A separable force with a repulsive part

(a) An s wave u(r), with u(0) = 0, has the energy ∫u′² − g(∫Au)² + h(∫Bu)², where A = e^(−r) − e^(−2r), B = e^(−3r), g = 20 and h = 48. Enclose its lowest energy E₀.
(b) As in (a), with g = 36.

Bounds are rounded outwards (lower ones down, upper ones up), and the test's values are rounded towards 1. Gaps and percentages come from the rounded numbers as printed.

(a) Dropping both positive terms, E₀ ≥ −g∫A² = −20(1/2 − 1/3 − 1/3 + 1/4) = −5/3. To keep the kinetic energy, let [·, ·] be the form of the inverse of κ² − d²/dr², so that [e^(−ar), e^(−br)] = 1/((a + b)(a + κ)(b + κ)). By Cauchy–Schwarz, E₀ ≥ −κ² exactly when g([A, A] − [A, B]²/(1/h + [B, B])) ≤ 1.

Without the repulsion, κ = 7/8 passes, as g[A, A] = 20(32/225 − 64/1035 − 64/1035 + 16/529) = 7744/7935 ≤ 1. So E₀ ≥ −49/64.

At κ = 3/4, [A, A] = 8/49 − 16/231 − 16/231 + 4/121 = 1028/17787, [A, B] = 4/105 − 16/825 = 36/1925 and [B, B] = 8/675. The test gives 20(1028/17787 − (36/1925)²/(353/10800)) ≤ 0.942, so E₀ ≥ −9/16.

At κ = 2/3, [A, A] = 9/50 − 3/40 − 3/40 + 9/256 = 417/6400, [A, B] = 9/220 − 9/440 = 9/440 and [B, B] = 3/242. The test gives 20(417/6400 − (9/440)²/(193/5808)) ≥ 1.051, so E₀ < −4/9.

So −0.563 ≤ E₀ ≤ −0.444, a gap of 24% of the binding energy. Numerically (uncertified) E₀ ≈ −0.4958. On the same scale the lower bounds −1.667, −0.766 and −0.563 miss it by 236%, 54% and 14%, and the upper by 10%.

(b) Dropping both positive terms, E₀ ≥ −g∫A² = −36(1/2 − 1/3 − 1/3 + 1/4) = −3.

Without the repulsion, κ = 3/2 passes, as g[A, A] = 36(2/25 − 4/105 − 4/105 + 1/49) = 1068/1225 ≤ 1. So E₀ ≥ −9/4.

At κ = 5/4, [A, A] = 8/81 − 16/351 − 16/351 + 4/169 = 428/13689, [A, B] = 4/153 − 16/1105 = 116/9945 and [B, B] = 8/867. The test gives 36(428/13689 − (116/9945)²/(139/4624)) ≤ 0.963, so E₀ ≥ −25/16.

At κ = 6/5, [A, A] = 25/242 − 25/528 − 25/528 + 25/1024 = 12275/371712, [A, B] = 25/924 − 5/336 = 15/1232 and [B, B] = 25/2646. The test gives 36(12275/371712 − (15/1232)²/(641/21168)) ≥ 1.012, so E₀ < −36/25.

So −1.563 ≤ E₀ ≤ −1.440, a gap of 8.4% of the binding energy. Numerically (uncertified) E₀ ≈ −1.4696. On the same scale the lower bounds −3.000, −2.250 and −1.563 miss it by 104%, 53% and 6.4%, and the upper by 2.0%.